Anharmonic zero-point energy of singlet SnH₂

In dimensionless normal coordinates q ∈ ℝ³, without rotational and Coriolis terms, model singlet SnH₂ by H = Σωᵢ(pᵢ² + qᵢ²)/2 + V₃ + V₄ + 0.1Σqᵢ⁶, with pᵢ = −i∂ᵢ. In cm⁻¹, ω₁ = 1698 (Sn–H stretch), ω₂ = 1697 (Sn–H stretch) and ω₃ = 788 (bend), and

V₃ = −348q₁²q₂ − 114q₂³ + 39q₂q₃²,
V₄ = 11(q₁⁴ + q₂⁴) + 64q₁²q₂² − 28q₁²q₃² − 23q₂²q₃² + 0.41q₃⁴.

These are the leading terms, rounded, of a fit to B3LYP/def2-TZVPP gradients, and the sextic wall is added by hand. Bound the lowest eigenvalue E. All claims are about this model, not about experiment.

Bounds, including any figure marked "at least", are rounded outwards (lower ones down, upper ones up), and the threshold for t is rounded up. Widths and percentages come from the printed numbers.

The wall is needed. Without it, the potential along q = t(0, 1, 1) is 1242.5t² − 75t³ − 11.59t⁴, negative beyond t = 7.62, so a wave packet moved out there has arbitrarily low energy.

The harmonic ground state has energy 2091.5, plus ¾(22 + 0.41) + ¼(64 − 28 − 23) = 20.0575 from V₄ and 0.5625 from the wall. So E ≤ 2112.12. At second order, V₃'s mean slopes lower this by 325.5²/3394 = 31.22, and its three-quantum states by 7.98 (5.94 from q₁²q₂). The result, 2072.92, is no bound.

For polynomials Wᵢ(q), ‖(∂ᵢ + Wᵢ)ψ‖² ≥ 0 says that pᵢ² ≥ ∂ᵢWᵢ − Wᵢ². So E ≥ L if the potential plus Σωᵢ(∂ᵢWᵢ − Wᵢ²)/2 − L is a sum of squares. A semidefinite program finds W and Gram matrices of sizes 8, 5, 5 and 2, which are then made exact and checked. The slack is the distance from L to the best upper bound, 2075.03, relative to the 37.1 by which the harmonic state lies above that.

terms in Wᵢ | coefficients | L | slack | time
linear | 4 | 1208.9 | 2330% | 90 ms
linear, and qᵢ², qᵢ³ | 8 | 1839.2 | 636% | 80 ms
any quadratic (without qᵢ³) | 9 | 1823.0 | 679% | 100 ms
cubic in qᵢ and one other mode | 18 | 2065.9 | 25% | 80 ms
any cubic | 18 | 2065.9 | 25% | 80 ms

Ritz's method gives E ≤ 2082.02 with up to 2 quanta (10 states), 2075.08 with up to 4 quanta (35 states), 2075.04 with up to 6 quanta (84 states) and 2075.03 with up to 14 quanta (680 states).

The last certificate's largest terms are

W₁ ≈ 0.998q₁ − 0.134q₁q₂ − 0.009q₁q₃² + 0.004q₁q₂² + 0.003q₁³
W₂ ≈ 0.998q₂ − 0.128 − 0.065q₂² − 0.063q₁² + 0.01q₃²
W₃ ≈ 0.986q₃ + 0.025q₂q₃ − 0.015q₁²q₃ − 0.013q₂²q₃ + 0.001q₃³

To first order, −348q₁²q₂ calls for 2·(−348)/5093 = −0.14 as the coefficient of q₁q₂ in W₁; the optimum has −0.13. The dual program is a relaxation: it minimizes the energy over moments of q that obey just these inequalities. The next table gives the fall in L when one Wᵢ alone is kept linear, and uncertified moments for linear W / cubic W / the best Ritz state.

mode | loss | ⟨q⟩ | ⟨q²⟩ | ⟨q⁴⟩
1 (1698) | 240 | 0 | 1.030 / 0.516 / 0.511 | 35.38 / 0.58 / 0.79
2 (1697) | 130 | 0.052 / 0.191 / 0.187 | 0.628 / 0.552 / 0.545 | 12.84 / 0.70 / 0.91
3 (788) | 46 | 0 | 1.607 / 0.512 / 0.512 | 86.03 / 0.79 / 0.78

Of the first row's slack, the second row (one-mode terms) removes 73%, and the fourth (those and pairs of modes) 98.9%. For this model of singlet SnH₂, 2065.9 ≤ E ≤ 2075.03, a width of 0.44% of E. The harmonic value 2091.5 is too high by at least 16, and the second-order one is not excluded. With the wall raised from 0.1, the same methods give [2069.8, 2076.4] (width 6.6) at 0.3 and [2075.2, 2080.9] (width 5.7) at 1.

Gaps and ratios use the printed bounds unless stated. Intermediate decimals and uncertified values are each rounded from full precision, but the second-order result uses the printed terms. The final lower bound is the row 'any cubic', and needs its whole certificate, not just the terms printed.